The order of the low levels of H₆⁴⁺ (triangle with its midpoints, R = 2 bohr)

Two electrons move in the continuum around fixed nuclei: H(1), H(2) and H(3) form an equilateral triangle of side 2R, and H(4), H(5) and H(6) are the midpoints of the sides opposite them, in that order, where R = 2. In atomic units Ĥ = h₁ + h₂ + 1/r₁₂, with h = −∇²/2 − 1/r_H(1) − 1/r_H(2) − 1/r_H(3) − 1/r_H(4) − 1/r_H(5) − 1/r_H(6). Energies omit the nuclear repulsion, 9·1/2 + 3·1/3.464 + 3·1/4 ≈ 6.116. The point group is D3h, with H(1) at (2.31, 0, 0) and H(4) at (−1.15, 0, 0) and the others placed by symmetry. Levels are numbered 1¹A₁′, 2¹A₁′, … in each sector. How much of their order can be proved?

Bounds are rounded outwards (lower ones down, upper ones up). Gaps come from the printed numbers.

The states of h below −1.1 are counted by the eigenvalues above 1 of its Birman–Schwinger kernel. Expanding that in 1224 Sturmians, with a bound on the rest, shows that eigenvalue number 16 is at most 0.974, so there are only 15: 4×a₁′ + 3×e′ + 2×a₂″ + e″ + a₂′. Gaussian orbitals |i⟩ approximate those, and 3×a₁′ + 2×e′ + e″ + a₂′ more allow for correlation. Bounds on their residuals prove h ≥ Σ eᵢ|i⟩⟨i| − 1.1(1 − P), where P projects on all 25. These are the main ones used below, with their radius about the centre of charge, their mean inverse distance from each kind of centre (which shows where they sit) and their e:

orbital | √⟨r²⟩ | ⟨1/r_H(1)⟩ | ⟨1/r_H(4)⟩ | e
1a₁′ | 1.46 | 0.45 | 0.78 | −3.0402
1e′ | 1.94 | 0.50 | 0.66 | −2.4692
2a₁′ | 2.55 | 0.55 | 0.48 | −1.9097
2e′ | 2.36 | 0.52 | 0.57 | −1.9031
1a₂″ | 2.1 | 0.37 | 0.51 | −1.9026

Without repulsion a configuration has its bare energy, the sum of its e. A state with an electron outside P is only known to lie above −3.0402 − 1.1 = −4.1402, a ceiling on every bound from these orbitals. Bazley's projection restores part of the repulsion: by Cauchy–Schwarz, 1/r₁₂ is at least the operator that is (Q r₁₂ Q)⁻¹ on a set Q of configurations and 0 elsewhere, so that replacement lowers every level. Here Q holds all 625 products, and the true Ĥ in the same space gives upper bounds (23 s). Each gap is relative to the level's distance below the one-electron ion at −3.040.

level | leading configuration (uncertified) | its bare energy | lower | upper | gap
1¹A₁′ | (1a₁′)² 94% | −3.0402 − 3.0402 = −6.0804 | −5.494 | −5.471 | 0.95%
1³E′ | 1a₁′ 1e′ 98% | −3.0402 − 2.4692 = −5.5094 | −5.099 | −5.092 | 0.34%
1¹E′ | 1a₁′ 1e′ 90% | −3.0402 − 2.4692 = −5.5094 | −4.926 | −4.896 | 1.6%
2¹E′ | (1e′)² 52% | −2.4692 − 2.4692 = −4.9384 | −4.594 | −4.584 | 0.65%
1³A₁′ | 1a₁′ 2a₁′ 97% | −3.0402 − 1.9097 = −4.9499 | −4.569 | −4.558 | 0.72%
2³E′ | 1a₁′ 2e′ 98% | −3.0402 − 1.9031 = −4.9433 | −4.533 | −4.519 | 0.95%
1³A₂′ | (1e′)² 97% | −2.4692 − 2.4692 = −4.9384 | −4.529 | −4.520 | 0.61%
1³A₂″ | 1a₁′ 1a₂″ 97% | −3.0402 − 1.9026 = −4.9428 | −4.528 | −4.514 | 0.95%
2¹A₁′ | 1a₁′ 2a₁′ 72% | −3.0402 − 1.9097 = −4.9499 | −4.521 | −4.488 | 2.3%
1¹A₂″ | 1a₁′ 1a₂″ 93% | −3.0402 − 1.9026 = −4.9428 | −4.456 | −4.425 | 2.2%
3¹A₁′ | (1e′)² 73% | −2.4692 − 2.4692 = −4.9384 | −4.396 | −4.361 | 2.6%
3¹E′ | 1a₁′ 2e′ 46% | −3.0402 − 1.9031 = −4.9433 | −4.372 | −4.329 | 3.3%

The same calculation puts every other level at −4.143 or above, so exactly 4·1 + 3·2 + 3·3 + 2·6 = 31 states lie lower, counting each level's spin and spatial degeneracy. The proved order is 1¹A₁′ < 1³E′ < 1¹E′ < 2¹E′ < 1³A₁′ < {2³E′, 1³A₂′, 1³A₂″, 2¹A₁′} < 1¹A₂″ < {3¹A₁′, 3¹E′}, with chains of overlapping enclosures in braces.

Separate Temple–Lehmann bounds with correlated Gaussians narrow 1¹A₁′ to [−5.4751744, −5.4751406], 1³E′ to [−5.093247, −5.092977], 1¹E′ to [−4.90288, −4.90181] and 2³E′ to [−4.5265, −4.5226]. That also proves that 2³E′ lies below 2¹A₁′.

Where one configuration makes up at least half of both a triplet and a singlet of the same symmetry, the best of these enclosures test Hund's rule. The means are those of the pure configuration in each spin:

configuration | levels | ⟨r₁₂⟩ | ⟨1/r₁₂⟩ | singlet − triplet | lower level
1a₁′ 1e′ | 1³E′, 1¹E′ | 2.62, 1.87 | 0.435, 0.701 | [0.190097, 0.191437] | triplet
1a₁′ 2a₁′ | 1³A₁′, 2¹A₁′ | 2.78, 2.65 | 0.410, 0.532 | [0.037, 0.081] | triplet
1a₁′ 1a₂″ | 1³A₂″, 1¹A₂″ | 2.56, 2.21 | 0.449, 0.576 | [0.058, 0.103] | triplet